Choosing moments to bound the energy of a seven-site cluster with 13 bonds in the attractive Hubbard model

The seven sites have one orbital each, and the 13 bonds are 1–2–…–7, 1–7, 2–5, 2–7, 3–6, 3–7, 4–6 and 5–7. The Hamiltonian is H = −t Σ hᵢⱼ + U Σ nᵢ↑nᵢ↓, where hᵢⱼ = Σσ (c†ᵢσ cⱼσ + h.c.) hops along a bond. Here t = 1 and U = −2, so energies are in units of t.

E₀ is the lowest energy of this finite lattice model with six electrons. Which of 10 families of constraints raise a lower bound on it most?

Bounds are rounded outwards (lower ones down, upper ones up). Unless stated otherwise, gaps and percentages come from the printed numbers.

The one-electron levels are −3.891, −1.285, 0, 0.479, 0.628, 1.648 and 2.422, so six free electrons close a shell below a gap of 0.479, at a total of −10.35. With the interaction, the best determinant found gives E₀ ≤ −13.3455, and a Lanczos vector of spin 0 over 1225 determinants gives E₀ ≤ −13.6633. Their difference, 0.3178, serves as the correlation energy.

A ground state makes the matrix ⟨A†B⟩ positive semidefinite for A, B in any list of operators, and has ⟨A†(Σnᵢ − 6)⟩ = 0, so the least ⟨H⟩ under these conditions is a lower bound. The first list has 1, cᵢσ, nᵢ, nᵢ↑nᵢ↓, cᵢ↑cᵢ↓, the spins Sᵢ and their adjoints. Averaging over spin rotations and the symmetry (3↔5) leaves 123 unknown moments, and the bound is −16.3534, which up to rounding is the free value plus U for three pairs. No state has the optimal moments found. They make site 2 empty, single and double with probabilities p₀ = 0.661, p₁ = 0.000 and p₂ = 0.339, for which Cauchy–Schwarz limits √(⟨h₁₂⟩² + ⟨h₂₃⟩² + ⟨h₂₅⟩² + ⟨h₂₇⟩²) to √(8p₁)(√p₀ + √p₂) = 0.00, yet they have √(1.305² + 0.388² + 0.388² + 1.192²) = 1.85.

At site 4 the equations of motion are
  [c₄↑, H] = −c₃↑ − c₅↑ − c₆↑ − 2n₄↓c₄↑,
  [n₄↓c₄↑, H] = −2n₄↓c₄↑ − (n₄↓c₃↑ − S⁻₄c₃↓ + c†₃↓c₄↑c₄↓) − (n₄↓c₅↑ − S⁻₄c₅↓ + c†₅↓c₄↑c₄↓) − (n₄↓c₆↑ − S⁻₄c₆↓ + c†₆↓c₄↑c₄↓).
They suggest some of these 10 candidates, each taken together with adjoints, spin-rotated images and i ↔ j:
- Hubbard operators: nᵢ↓cᵢ↑ on the 7 sites
- bond hops: c†ᵢσ cⱼσ′ on the 13 bonds
- bond pairs: cᵢσ cⱼσ′ on the 13 bonds
- spin-dressed electrons: Sᶻᵢcⱼ↑ + S⁻ᵢcⱼ↓ on the 13 bonds
- charge-dressed electrons: nᵢcⱼ↑ on the 13 bonds
- pair-dressed holes: c†ⱼ↓cᵢ↑cᵢ↓ on the 13 bonds
- exchange operators: Sᵢ·Sⱼ on the 13 bonds
- distant pair dressings: c†ₖ↓cᵢ↑cᵢ↓ on the 7 pairs i, k two bonds apart
- two-site density matrices: ρ ⪰ 0 on the 13 bonds
- stationarity conditions: ⟨[H, A†B]⟩ = 0, true of any eigenstate, for A and B of the form cᵢ↑ or nᵢ↓cᵢ↑

Each round tries every candidate left. The table gives the share of the remaining gap that it closes, and the best is kept. A row ends when its family is kept. We stop after six rounds. Figures for sets whose bounds aren't printed use unrounded values.

candidate | round 1 | round 2 | round 3 | round 4 | round 5 | round 6
Hubbard operators | 86%
bond hops | 69% | 6% | 22% | 5% | 8% | 8%
bond pairs | 0% | 0% | 0% | 0.5% | 3% | 0%
spin-dressed electrons | 56% | 26% | 40% | 52%
charge-dressed electrons | 0% | 46%
pair-dressed holes | 0% | 20% | 68%
exchange operators | 0% | 0% | 0% | 0% | 0.1% | 0.2%
distant pair dressings | 0% | 25% | 48% | 45% | 43%
two-site density matrices | 46% | 2% | 1% | 0% | 0% | 0%
stationarity conditions | 0% | 0.3% | 1% | 2% | 31% | 23%

round | added | moments | largest block | seconds for the kept set | E₀ ≥ | gap/correlation energy
1 | Hubbard operators | 170 | 12 | 0.05 | −14.0356 | 117%
2 | charge-dressed electrons | 452 | 30 | 0.2 | −13.8648 | 63%
3 | pair-dressed holes | 902 | 48 | 0.8 | −13.7272 | 20%
4 | spin-dressed electrons | 1498 | 66 | 2.4 | −13.6941 | 9.7%
5 | distant pair dressings | 1847 | 77 | 3.4 | −13.6809 | 5.5%
6 | stationarity conditions | 1847 | 77 | 3.6 | −13.6768 | 4.2%

The charge-dressed electrons work together with the Hubbard operators: they raise the bound by under 0.001 in round 1, but by 0.1708 in round 2. Once the Hubbard operators are in, the gain from bond hops falls from 1.854 to 0.021. Leaving one family out of the final set multiplies its gap by 51 (Hubbard operators), 6.3 (charge-dressed electrons), 4.3 (pair-dressed holes), 2.6 (spin-dressed electrons), 1.57 (distant pair dressings) and 1.30 (stationarity conditions).

Here are some uncertified moments of the optima found, beside the symmetry-averaged trial state's. Spin correlations are left out where the energy needn't fix them yet.

moment | round 1 | round 2 | round 6 | trial state
⟨n₁⟩ | 0.880 | 0.840 | 0.779 | 0.774
⟨n₂⟩ | 0.782 | 0.730 | 0.675 | 0.669
⟨n₃⟩ | 1.153 | 1.205 | 1.382 | 1.397
⟨n₄⟩ | 0.770 | 0.768 | 0.664 | 0.657
⟨n₆⟩ | 0.656 | 0.636 | 0.571 | 0.563
⟨n₇⟩ | 0.606 | 0.616 | 0.547 | 0.544
⟨n₁↑n₁↓⟩ | 0.313 | 0.282 | 0.224 | 0.219
⟨n₂↑n₂↓⟩ | 0.250 | 0.210 | 0.165 | 0.160
⟨n₃↑n₃↓⟩ | 0.470 | 0.483 | 0.536 | 0.542
⟨n₄↑n₄↓⟩ | 0.252 | 0.242 | 0.166 | 0.160
⟨n₆↑n₆↓⟩ | 0.186 | 0.169 | 0.123 | 0.118
⟨n₇↑n₇↓⟩ | 0.154 | 0.152 | 0.107 | 0.104
⟨h₁₂⟩ | 1.148 | 1.167 | 1.252 | 1.260
⟨h₁₇⟩ | 0.954 | 0.927 | 0.969 | 0.972
⟨h₂₃⟩ | 0.476 | 0.475 | 0.408 | 0.402
⟨h₂₇⟩ | 1.002 | 0.997 | 1.093 | 1.100
⟨h₃₄⟩ | 0.758 | 0.756 | 0.770 | 0.771
⟨h₃₆⟩ | 0.785 | 0.784 | 0.829 | 0.832
⟨h₃₇⟩ | 0.579 | 0.587 | 0.591 | 0.591
⟨S₁·S₂⟩ | – | – | −0.114 | −0.116
⟨S₁·S₇⟩ | – | – | −0.076 | −0.077
⟨S₂·S₃⟩ | – | – | −0.016 | −0.015
⟨S₂·S₇⟩ | – | – | −0.094 | −0.095
⟨S₃·S₄⟩ | – | – | −0.051 | −0.051
⟨S₃·S₆⟩ | – | – | −0.059 | −0.059

With the multipliers checked in interval arithmetic, the families kept give −13.6768 ≤ E₀ ≤ −13.6633. For other values of U, here is the bracket with the first list and Hubbard operators, and the share of it that one more family closes.

U | −8 | 1 | 2 | 4 | 8 | 16
E₀ ≤ | −27.594 | −8.985 | −8.002 | −6.804 | −5.486 | −4.411
E₀ ≥ | −28.608 | −9.310 | −8.739 | −7.923 | −6.919 | −5.932
bond hops | 1% | 18% | 15% | 14% | 10% | 6%
bond pairs | 0% | 0% | 0.1% | 0.2% | 0.1% | 0%
spin-dressed electrons | 11% | 73% | 64% | 66% | 62% | 58%
charge-dressed electrons | 41% | 24% | 16% | 14% | 13% | 14%
pair-dressed holes | 14% | 10% | 7% | 5% | 4% | 3%
exchange operators | 0% | 0% | 0% | 0% | 0% | 0%
distant pair dressings | 12% | 19% | 11% | 11% | 11% | 9%
two-site density matrices | 3% | 6% | 6% | 8% | 11% | 15%
stationarity conditions | 1% | 0.3% | 0.4% | 0.2% | 0.2% | 0.2%